25 electrons in a three-dimensional parabolic dot

N = 25 electrons have H = Σ½(pᵢ² + rᵢ²) + ΣV(rᵢⱼ) on ℝ³, in oscillator units, with V = 0.25/r for each of 300 pair distances r. This is Hooke's atom with ω = 16 in atomic units. E is the ground-state energy.

Bounds are rounded outwards (lower ones down, upper ones up), and the constants in the tangent and Onsager bounds in the safe direction. Gaps come from the printed numbers.

Filling shells gives 2 × 1.5 + 6 × 2.5 + 12 × 3.5 + 5 × 4.5 = 82.5 for V = 0, of which 81 is internal. Keeping fractions x of the internal kinetic energy and y of the trap leaves 81√(xy).

Tangent: convexity in r² gives 1/r ≥ 3/(2 × 2.8) − r²/(2 × 2.8³). Over 300 pairs that uses 25 × 0.25/2.8³ ≤ 0.28472 of the trap, so E ≥ 1.5 + 81√0.71528 + 112.5/2.8, at least 110.18.

Pairs: give them 0.05 of the kinetic energy and 0.32 of the trap, as 0.1p²/25 + 0.32r²/50 + 0.25/r each. Its levels are certified to be at least 0.1481 if even and 0.1492 if odd, and the Young diagram [2¹²,1] allows the most even pairs, (300 − 132)/2 = 84. So E ≥ 1.5 + 81√(0.95 × 0.68) + 84 × 0.1481 + 216 × 0.1492 ≥ 111.27. Giving them everything, as Hall and Post do, yields 94.26.

Onsager: centre a countercharge 25 on the centre of mass, ρ = 0, filling a ball of radius 2.7. Its potential is at least 37.5(1 − ρ²/21.87)/2.7, and its self-energy is 375/2.7. Spreading each electron in a ball of radius 2.7/∛25 costs at most 0.9∛25/2.7. As field energy is positive, ΣV + 0.31754 × ½Σρᵢ² ≥ 0.25 × (208.333 − 24.367) up to rounding, so E ≥ 1.5 + 81√0.68246 + 45.991, at least 114.40.

From above, average the C(20, 5) determinants of least quanta at internal frequency Ω. By relative quanta q, with 1/r in units of √(Ω/2π):
q | pairs | ⟨1/r⟩ | product
0 | 17855/608 | 2 | 58.734
1 | 75645/608 | 4/3 | 165.888
2 | 11985/304 | 7/6 | 45.995
3 | 24555/304 | 1 | 80.773
4 | 8295/608 | 11/12 | 12.506
5 | 7245/608 | 5/6 | 9.930
6 | 35/76 | 25/32 | 0.360
The sum is 374.186, so the energy is 1.5 + 40.5(Ω + 1/Ω) + 37.320√Ω, and Ω = 0.81 gives E ≤ 117.90.

Relative to the shift 117.90 − 82.5, the gaps are 22% for the tangent, 19% for pairs and 9.9% for Onsager, so 114.40 ≤ E ≤ 117.90.

For other N:
N | free | tangent point | tangent bound | radius | Onsager | Ω | upper
12 | 32 | 2.5 | 38.81 | 2.45 | 39.41 | 0.87 | 40.72
24 | 78 | 2.8 | 103.67 | 2.7 | 107.51 | 0.82 | 110.82
26 | 87 | 2.85 | 116.77 | 2.75 | 121.39 | 0.81 | 125.07
50 | 205 | 3.25 | 305.11 | 3.1 | 324.61 | 0.75 | 333.10